Searching for the best lower bound from a fixed number of operators: one C–C σ bond and one lone pair of the molecule CC1(O)CS1 with its C2–C4 bond stretched to 1.90 Å

The molecule C₃H₆OS (SMILES CC1(O)CS1, with its heavy atoms numbered from the left), with its C2–C4 bond stretched from 1.48 to 1.90 Å. We keep 4 electrons in 3 atom-centred combinations of RHF/6-31G orbitals, and freeze the other 44. They are 1 = sp(C2→C4), 2 = p(O), 3 = sp(C4→C2).

Let a_p and b_p remove an up and a down electron from orbital p, and E_pq = a_p†a_q + b_p†b_q. Then H = Σ h_pq E_pq + ½ Σ (pq|rs) (E_pq E_rs − δ_qr E_ps) is defined by these rounded integrals, with h_pq = h_qp and (pq|rs) = (qp|rs) = (rs|pq). Any others are set to zero. That can drop small repulsion integrals, apart from their mean field, which we add to h. With that and the rounding, this H is only a model of the active space. Energies are in millihartree.
h11 = −1470, h22 = −1807, h33 = −1258, h12 = −105, h13 = −203, h23 = −1
(11|11) = 704, (11|22) = 337, (11|33) = 362, (22|22) = 785, (22|33) = 208, (33|33) = 653
(12|12) = 4, (13|13) = 9
(11|12) = −10, (11|13) = −3, (11|23) = 2, (22|12) = −5, (22|13) = −4, (22|23) = 5, (33|12) = −6, (33|23) = 5

E₀ is the lowest energy of this finite-basis H for 4 electrons with total spin 0. ⟨H⟩ is linear in the moments γ_pq = ⟨E_pq⟩ and Γ(pq|rs) = ⟨E_pq E_rs⟩ − δ_qr γ_ps, the spin-free one- and two-electron reduced density matrices (RDMs). As H is real, we can take the state to be real, with γ_pq = γ_qp and Γ(pq|rs) = Γ(rs|pq) = Γ(qp|sr). Minimizing ⟨H⟩ over all values of the moments that meet a chosen set of necessary conditions is a semidefinite program, and gives a lower bound (the variational 2-RDM method, or bootstrap).

Our operators are the excitations E_pq, the triplet excitations M_pq = √6 b_p†a_q, the singlet pairs S_pq = b_q a_p + b_p a_q, the triplet pairs T_pq = √6 a_q a_p, the hole pairs S† and T†, and c_p = √2 a_p and c†. The square roots only clear fractions. Averaging a state over all directions of its spin leaves γ and Γ unchanged, so we always do so, for trial states too. Then γ and Γ determine the averages of our operators' products. Normal ordering gives
⟨M_pq†M_rs⟩ = 3δ_pr γ_qs − Γ(qp|rs) − 2Γ(qs|rp)
⟨S_pq†S_rs⟩ = Γ(pr|qs) + Γ(ps|qr)
For holes, add 2δ_pq w_rs + 2δ_rs w_pq − δ_ps w_rq − δ_rq w_ps to each Γ(pq|rs), where w = δ − γ.

The N-representability conditions that we impose are:
- Sum rules, two for the number of electrons and one for the total spin: R = Σ γ_pp − 4, R_pq = Σ_r Γ(pq|rr) − 3γ_pq and V_pq = Σ_r Γ(pr|rq) are zero.
- Box bounds: 0 ≤ γ_pp ≤ 2, 0 ≤ Γ(pp|qq) ≤ 4, and any other γ is within ±1 and Γ within ±2.
- ⟨A†A⟩ ≥ 0 for each single operator A above.
- The square O†O has ⟨O†O⟩ ≥ 0 for every real combination O of the operators in a chosen basis, so that their moment matrix ⟨A†B⟩ is positive semidefinite. It has a block for each type of operator, and the constant 1 counts as type E. Complete blocks give the P (S, T), Q (S†, T†) and G (E, M) conditions. With only two holes, Q alone would already be exact.

This H is small enough to diagonalize, so we do that first. To make a trial state, we take the main kets of the exact lowest state, and optimize and round their amplitudes. This trial state, which we don't normalize, gives an upper bound. In its kets, pq creates the singlet pair a_p†b_q† + a_q†b_p†, and pp creates a_p†b_p†.
ψ = 50|13 22⟩ + 41|22 33⟩ + 30|11 22⟩ − 12|11 23⟩ + 11|12 33⟩ + 2|11 33⟩
Its energy is U ≈ −4433.744, and its correlation energy, counted from the determinant of its most occupied natural orbitals, is 26. The orbitals hold 0.94, 1.93 and 1.13 electrons. By the gap we mean U minus the lower bound, and by a gain or loss a rise or fall of the lower bound. We also solve with complete blocks beforehand, and use that bound and E₀ to judge our progress and decide when to stop.

We start with an empty basis. The bound is then −4846.

We may add 7 operators, and want the smallest gap. We first choose them greedily. At each step we look for single operators or small groups that would rule out the current minimizer, and shortlist them, mainly by cheap estimates that use ψ. We try each candidate by solving again, and keep the one that raises the bound most per operator. Those that we show or work through are picked afterwards: the winner, and a sample that favours large gains and violations. Choices are made before rounding, and ties or very near ties are broken arbitrarily. Gains, losses and computed bounds follow from the rounded gaps, so a very small gain or loss shows as zero. Moments, matrix entries, weights and other diagnostics are each rounded from unrounded values, so they can disagree in the last digits, or show as zero when small. Numbers are computed in floating point unless they are called proved. Proved bounds are rounded outwards, and the windows between them come from the printed numbers, as do percentages. By the minimizer we mean the optimal moments, taken near their analytic centre if they aren't unique.

The dual solution is a certificate: it writes ⟨H⟩ as the bound plus nonnegative terms, such as weighted squares. A term's slack is its value in ψ, so the slacks add up to the gap and show where the bound, or ψ, falls short. In a tight certificate, an operator's square can therefore have a large weight only if the operator nearly annihilates ψ. A certificate's split into squares isn't unique, so squares that we quote in different places can come from different splits. In tables, O combines the new operators, and perhaps some already in the basis, so that its square has a negative average at the minimizer.

Step 1. The gap is 412. We try 22 candidates, and show 6.
Terms with most slack, taking at most one from each block: 240(1 − γ12) has 177; 406(1 − γ13) has 38.
The off-diagonal moments that lower the minimizer's energy most, relative to ψ, are γ12 = 1 (0.26 in ψ; coefficient −210 in ⟨H⟩, counting every term with this moment), γ13 = 1 (0.91 in ψ; coefficient −406 in ⟨H⟩), Γ(11|12) = 2 (0.15 in ψ; coefficient −20 in ⟨H⟩) and Γ(13|13) = −2 (0.30 in ψ; coefficient 9 in ⟨H⟩).
add | O | ⟨O†O⟩ | in ψ | gain
1, E21 | E21 − 0.6 | −0.84 | 0.14 | 174
M11, M21, M31 | M11 + 0.8 M21 + 0.8 M31 | −16 | 0.2 | 32
M21, M22 | M21 − M22 | −12 | 0.3 | 12
S11†, S33† | S11† + S33† | −8.0 | 2.5 | 18
T13, T23 | T13 − 0.6 T23 | −2.5 | 0.39 | 208
c1†, c2† | c2† + 0.6 c1† | −0.84 | 0.13 | 208
We keep T13 and T23. To see why T13 and T23 go together, note that T13|11 23⟩ = −T23|13 22⟩. These kets have amplitudes −12 and 50 in ψ, so they cancel in T13 − 0.24 T23. Its square averages to 0.0013 in ψ, against 0.20 for T13 alone. The new certificate has T23 in the square of T13 − 0.29 T23, with weight 142.

Step 2. The gap is 203.7. We try 22 candidates, and show 11.
Terms with most slack: the square of S33† with weight 103 has 46; the square of S11† with weight 50 has 42.
Off the diagonal, the energy is lowered most by γ13 = 1 (0.91 in ψ; coefficient −406 in ⟨H⟩), Γ(11|12) = 2 (0.15 in ψ; coefficient −20 in ⟨H⟩) and Γ(13|13) = −2 (0.30 in ψ; coefficient 9 in ⟨H⟩).
The minimizer has Γ(11|12) = 2 (0.15 in ψ; coefficient −20 in ⟨H⟩) and Γ(11|13) = 2 (0.40 in ψ; coefficient −6 in ⟨H⟩). For A = M11, B = M21 and C = M31,
⟨A†A⟩ = 3γ11 − 3Γ(11|11) = 2.77
⟨A†B⟩ = −3Γ(11|12) = −6, ⟨B†B⟩ = 3γ11 − 2Γ(11|22) − Γ(12|21) = 0.23
⟨A†C⟩ = −3Γ(11|13) = −6, ⟨B†C⟩ = −2Γ(11|23) − Γ(12|31) = 0, ⟨C†C⟩ = 3γ11 − 2Γ(11|33) − Γ(13|31) = 0.23
So O = A + 0.8B + 0.8C has ⟨O†O⟩ = −16, against 0.2 in ψ.
Adding M11, M21 and M31 would constrain Γ(11|12), Γ(12|31) and Γ(11|13), whose box-bound terms have slack 15 + 10 + 10 = 35. They gain 25.8.
Other candidates:
add | O | ⟨O†O⟩ | in ψ | gain
E11, E12, E21 | E21 − 0.9 E11 + 0.9 E12 | −9.1 | 1.1 | 22.8
M11, M21, M22 | M21 − 0.8 M22 + 0.5 M11 | −16 | 0.3 | 18.4
M13, M31 | M13 − M31 | −12 | 3.9 | 17.8
M21, M22 | M21 − M22 | −13 | 0.3 | 5.9
M31, M33 | M31 − 0.8 M33 | −7.5 | 0.25 | 10.4
S11, S12 | S11 − 0.9 S12 | −6.1 | 0.79 | 14.9
S11, S33 | S11 + S33 | −7.7 | 2.7 | 17.5
S11†, S12† | S11† − S12† | −6.9 | 1.3 | 15.0
S11†, S22† | S11† + S22† | −8.0 | 0.91 | 8.0
T12 | T13 + 0.6 T12 | −2.3 | 0.31 | 19.1
We keep T12, which takes a triplet pair from sp(C2→C4) and p(O). The operator T12 + 0.9 T23 takes an electron from the antibonding combination of sp(C2→C4) and sp(C4→C2), φ1 − 0.9φ3 (where φ_p is orbital p), which holds only 0.12 electrons. So its square averages to only 0.30 in ψ, against 2.6 for T12 alone. The new certificate has T12 in the square of T23 + 0.98 T12 + 0.025 T13, with weight 69, and its cross terms with T12 supply 3.3 of the coefficient 4 of Γ(11|23) in ⟨H⟩.

Step 3. The gap is 184.6. We try 22 candidates, and show 8.
The minimizer has Γ(11|12) = 2 (0.15 in ψ; coefficient −20 in ⟨H⟩) and Γ(11|13) = 2 (0.40 in ψ; coefficient −6 in ⟨H⟩). For A = M21, B = M31 and C = M11,
⟨A†A⟩ = 3γ11 − 2Γ(11|22) − Γ(12|21) = 0.12
⟨A†B⟩ = −2Γ(11|23) − Γ(12|31) = −4.79, ⟨B†B⟩ = 3γ11 − 2Γ(11|33) − Γ(13|31) = 0.12
⟨A†C⟩ = −3Γ(11|12) = −6, ⟨B†C⟩ = −3Γ(11|13) = −6, ⟨C†C⟩ = 3γ11 − 3Γ(11|11) = 2.88
So O = A + B + 0.9C has ⟨O†O⟩ = −29, against less than 0.1 in ψ.
Adding M11, M21 and M31 gains 35.8.
Other candidates:
add | O | ⟨O†O⟩ | in ψ | gain
E11, E21 | E21 − 0.8 E11 | −2.4 | 0.64 | 14.9
M13, M31 | M13 − M31 | −12 | 3.9 | 17.9
M21, M22 | M21 − M22 | −13 | 0.3 | 5.6
S11, S12 | S11 − 0.9 S12 | −6.2 | 0.79 | 15.2
S11, S13 | S11 − 0.8 S13 | −5.0 | 0.13 | 10.3
S11†, S12† | S11† − S12† | −7.2 | 1.3 | 15.2
S11†, S33† | S11† + S33† | −8.0 | 2.5 | 18.0
We keep M11, M21 and M31. The operator M11 + 1.1 M31 puts an electron into the bonding combination of sp(C2→C4) and sp(C4→C2), φ1 + 1.1φ3, which already holds 1.95 electrons. So its square averages to only 0.22 in ψ, against 1.9 for M11 alone. The new certificate has M11 in the square of M21 + 0.6 M31 + 0.35 M11, with weight 4.7, and its cross terms with M11 supply −10 of the coefficient −20 of Γ(11|12) in ⟨H⟩.

Step 4. The gap is 148.8. We try 6 candidates.
Terms with most slack: the square of S33† with weight 97 has 43; the square of S11† with weight 45 has 37; the square of T23 + T12 + 0.09 T13 with weight 67 has 25.
Off the diagonal, the energy is lowered most by γ13 = 0.98 (0.91 in ψ; coefficient −406 in ⟨H⟩), Γ(13|13) = −2 (0.30 in ψ; coefficient 9 in ⟨H⟩), Γ(12|33) = 2 (0.38 in ψ; coefficient −12 in ⟨H⟩) and Γ(12|12) = −2 (0.02 in ψ; coefficient 4 in ⟨H⟩).
As a check, we then solve for each operator not yet in block M, with these gains: M12 → 7.8; M13 → 103.2; M22 → 3.8; M23 → 3.3; M32 → 3.1; M33 → 3.8.
The best of these is also the best of our candidates. We keep M13, which moves an electron from sp(C4→C2) to sp(C2→C4) and flips its spin. The operator M13 − 1.1 M11 takes an electron from the antibonding combination of sp(C4→C2) and sp(C2→C4), φ3 − 1.1φ1, which holds only 0.12 electrons. So its square averages to only 0.34 in ψ, against 1.3 for M13 alone. The new certificate has M13 in the square of M13 − 0.7 M11 + …, with weight 61, and its cross terms with M13 supply −256 of the coefficient −406 of γ13 in ⟨H⟩.

With 7 operators added, the bound is −4479.3 and the gap is 45.6.

Later choices can make earlier ones redundant, so we next try swaps. We take out each of the added operators in turn, try up to 20 likely others in its place, and list the best of them. For up to seven rounds we make the best swap, unless it gains very little. After the first round, a table may show only the best swap and a random sample of the others.

Swap 1. The gap is 45.6.
take out | gap without it | put in | gap then
M11 | 157.4 | M33 | 81.6
M13 | 148.8 | M12 | 141.0
M21 | 71.5 | M22 | 54.8
M31 | 163.5 | M12 | 145.1
T12 | 73.0 | M12 | 34.5
T13 | 238.8 | M12 | 147.0
T23 | 217.5 | M12 | 140.6
Without T12, the minimizer has Γ(12|12) = −2 (0.02 in ψ; coefficient 4 in ⟨H⟩), γ11 = 0.97, γ22 = 1.75, Γ(11|22) = 1.68 and Γ(12|21) = −0.47. For O = M21 − 0.8 M12,
⟨O†O⟩ = [3γ11 − 2Γ(11|22) − Γ(12|21)] + 0.64[3γ22 − 2Γ(11|22) − Γ(12|21)] + 4.8Γ(12|12) = 0.02 + 1.51 − 9.60 = −8.07, against 2.2 in ψ.
We swap T12 for M12.

Swap 2. The gap is 34.5.
take out | gap without it | put in | gap then
M12 | 73.0 | M22 | 42.0
M13 | 170.1 | T12 | 141.0
M21 | 83.7 | M22 | 49.1
M31 | 169.6 | T12 | 145.1
T13 | 147.0 | M22 | 32.1
Without T13, the minimizer has Γ(12|23) = −0.36 (−0.94 in ψ; coefficient 0 in ⟨H⟩) and Γ(12|22) = 0.77 (0.26 in ψ; coefficient −10 in ⟨H⟩). For A = M22, B = M31 and C = M12,
⟨A†A⟩ = 3γ22 − 3Γ(22|22) = 0.24
⟨A†B⟩ = −2Γ(12|23) − Γ(13|22) = −1.29, ⟨B†B⟩ = 3γ11 − 2Γ(11|33) − Γ(13|31) = 0.27
⟨A†C⟩ = −3Γ(12|22) = −2.30, ⟨B†C⟩ = −3Γ(12|13) = −0.57, ⟨C†C⟩ = 3γ22 − 2Γ(11|22) − Γ(12|21) = 3.42
So O = A + 0.7B + 0.5C has ⟨O†O⟩ = −3.3, against 0.45 in ψ.
We swap T13 for M22.

Swap 3. The gap is 32.1.
take out | gap without it | put in | gap then
M11 | 180.7 | M33 | 32.1
M12 | 237.7 | M23 | 17.96
M13 | 185.3 | M32 | 148.5
M21 | 252.5 | T13 | 49.1
M31 | 184.0 | T12 | 162.1
T23 | 32.1 | M32 | 1.748
Without T23, the minimizer has Γ(22|23) = 0.13 (−0.22 in ψ; coefficient 10 in ⟨H⟩) and γ22 = 1.78 (1.93 in ψ). For A = M12, B = M22 and C = M32,
⟨A†A⟩ = 3γ22 − 2Γ(11|22) − Γ(12|21) = 2.80
⟨A†B⟩ = −3Γ(12|22) = −1.29, ⟨B†B⟩ = 3γ22 − 3Γ(22|22) = 0.66
⟨A†C⟩ = −Γ(12|23) − 2Γ(13|22) = −2.58, ⟨B†C⟩ = −3Γ(22|23) = −0.38, ⟨C†C⟩ = 3γ22 − 2Γ(22|33) − Γ(23|32) = 1.88
So O = A + B + C has ⟨O†O⟩ = −3.2, against 0.34 in ψ.
We swap T23 for M32.

Swap 4. The gap is 1.748.
Terms with most slack: the square of M21 + 0.33 M13 − 0.3 M22 − 0.06 M31 + … with weight 92 has 0.89; the square of S22† with weight 297 has 0.59.
take out | gap without it | put in | gap then
M12 | 217.9 | M23 | 9.32
M13 | 148.5 | M23 | 128.9
M22 | 122.4 | M23 | 0.526
M31 | 172.9 | M23 | 135.5
M32 | 32.1 | M23 | 2.676
Without M22, the minimizer has Γ(13|22) = 0.31 (1.78 in ψ; coefficient −8 in ⟨H⟩), Γ(12|23) = −2 (−0.94 in ψ; coefficient 0 in ⟨H⟩), γ11 = 0.90, γ13 = 0.77, γ33 = 1.18, Γ(11|22) = 1.65, Γ(12|21) = −0.82, Γ(22|33) = 2.28 and Γ(23|32) = −1.03. For O = M21 − M23,
⟨O†O⟩ = [3γ11 − 2Γ(11|22) − Γ(12|21)] + [3γ33 − 2Γ(22|33) − Γ(23|32)] − 2[3γ13 − Γ(12|23) − 2Γ(13|22)] = 0.22 + 0.01 − 7.38 = −7.15, against 0.01 in ψ.
We swap M22 for M23.

Swap 5. The gap is 0.526.
Terms with most slack: the square of S22† with weight 159 has 0.31; the square of M21 − 0.71 M31 − 0.52 M11 + 0.48 M13 + … with weight 72 has 0.18.
take out | gap without it | put in | gap then
M11 | 120.3 | M33 | 19.44
M12 | 70.3 | M22 | 9.32
M13 | 246.3 | M22 | 128.9
M21 | 89.4 | M22 | 15.68
M23 | 122.4 | M22 | 1.748
M31 | 255.2 | M22 | 135.5
M32 | 97.3 | M22 | 2.676
These swaps would gain very little, if anything, so we stop.

A greedy search favours the blocks that it has already opened. So for each block that lacks more than 3 operators at the start, we also try filling it first, and using the others only once it stops gaining. In both stages we undo any last steps that gain little per operator. These are the operators picked, with the gap after each:
Block E first: the constant and E21 → 238.3; E11 and E12 → 181.3; E13 and E31 → 57.5; E22 → 28.51.
Block M first: M11, M21 and M31 → 380; M13 → 238.8; M12 → 147.0; M22 → 32.1; M32 → 1.748.
Block S first: S11, S12 and S33 → 374; S13 → 282.3; S23 → 265.2; S22 → 219.0.
Block S† first: S11† and S33† → 394; S13† → 380; S12† → 364; S23† → 241.7; S22† → 0.048.
We also try a beam search, with a tighter shortlist. It extends each basis by only its most promising candidates, and keeps the best four such bases of each size, counting those with equal gaps as one. It picks these, with the gap after each: the constant and E21 → 238.3; E31 → 228.4; E11 and E12 → 163.9; E13 → 57.5; E22 → 28.51.

We can also work downwards, by completing blocks and then repeatedly dropping the new operators that the certificate needs least, until few enough are left:
blocks completed | new operators | gap with them all | left after pruning | gap
E | 10 | 25.71 | 1, E11, E12, E13, E21, E31, E33 | 28.51
M | 9 | 0.314 | M11, M12, M13, M21, M23, M31, M32 | 0.526
all | 43 | 0.048 | M32, S11†, S12†, S13†, S22†, S23†, S33† | 0.048

The best choice that we kept is S11†, S12†, S13†, S22†, S23† and S33†, with a gap of 0.048 against the greedy 45.6. It has 0 operators in common with the greedy choice.

Completing every block, which gives all of P, Q and G, would leave a gap of 0.048. Adding the T1 and T2 conditions as well, ⟨O†O + OO†⟩ ≥ 0 for every cubic O, would leave 0.048.

For a proof in whole numbers, we take the conditions that we chose, and leave out operators or split blocks wherever that loses little. We then search for whole numbers near their sum-of-squares certificate for 20⟨H⟩, by lattice reduction and simulated annealing, having found nothing good enough for 10⟨H⟩. Each Gram matrix Z below is given by its lower triangle. It is positive semidefinite, since in Gaussian elimination every pivot is positive, and so Σ Z_AB ⟨A†B⟩ ≥ 0.

S22†: 8824
S12†: 1270 7658
S23†: −80 2100 7258
S33†: 0 0 −80 3544
S13†: 0 −110 1260 2140 3338
S11†: 20 1220 0 45 2110 2869
Pivots: 8824, 7475, 6661, 3543, 1775, 0.20

Sum rules: 2195 R + 3041 R11 − 2760 R12 − 4360 R13 − 3959 R22 + 300 R23 + 861 R33 − 1739 V11 − 2520 V12 − 4200 V13 − 5839 V22 + 220 V23 − 1419 V33
Subtract the averages of all these from 20⟨H⟩. For example, these coefficients of 20⟨H⟩ split as follows:
γ12: −4200 = −12480 (S†) + 8280 (sum rules)
γ13: −8120 = −21200 (S†) + 13080 (sum rules)
Γ(11|12): −400 = 4880 (S†) − 5280 (sum rules)
Γ(12|21): 80 = 7658 (S†) − 7578 (sum rules)
Γ(12|33): −240 = 2520 (S†) − 2760 (sum rules)
Γ(13|22): −160 = 4200 (S†) − 4360 (sum rules)
Γ(13|31): 180 = 3338 (S†) − 3158 (sum rules)
Every moment cancels, and the remainder is −88676.
So E₀ ≥ −88676/20. The computed bound was −4433.792, so this shorter proof gives up 0.008.

With the trial state, we have proved −4433.800 ≤ E₀ ≤ −4433.743, a window of 0.057, or 0.22% of ψ's correlation energy. Our earlier diagonalization gave E₀ ≈ −4433.792, so the lower bound is off by 0.008 and the upper by 0.049.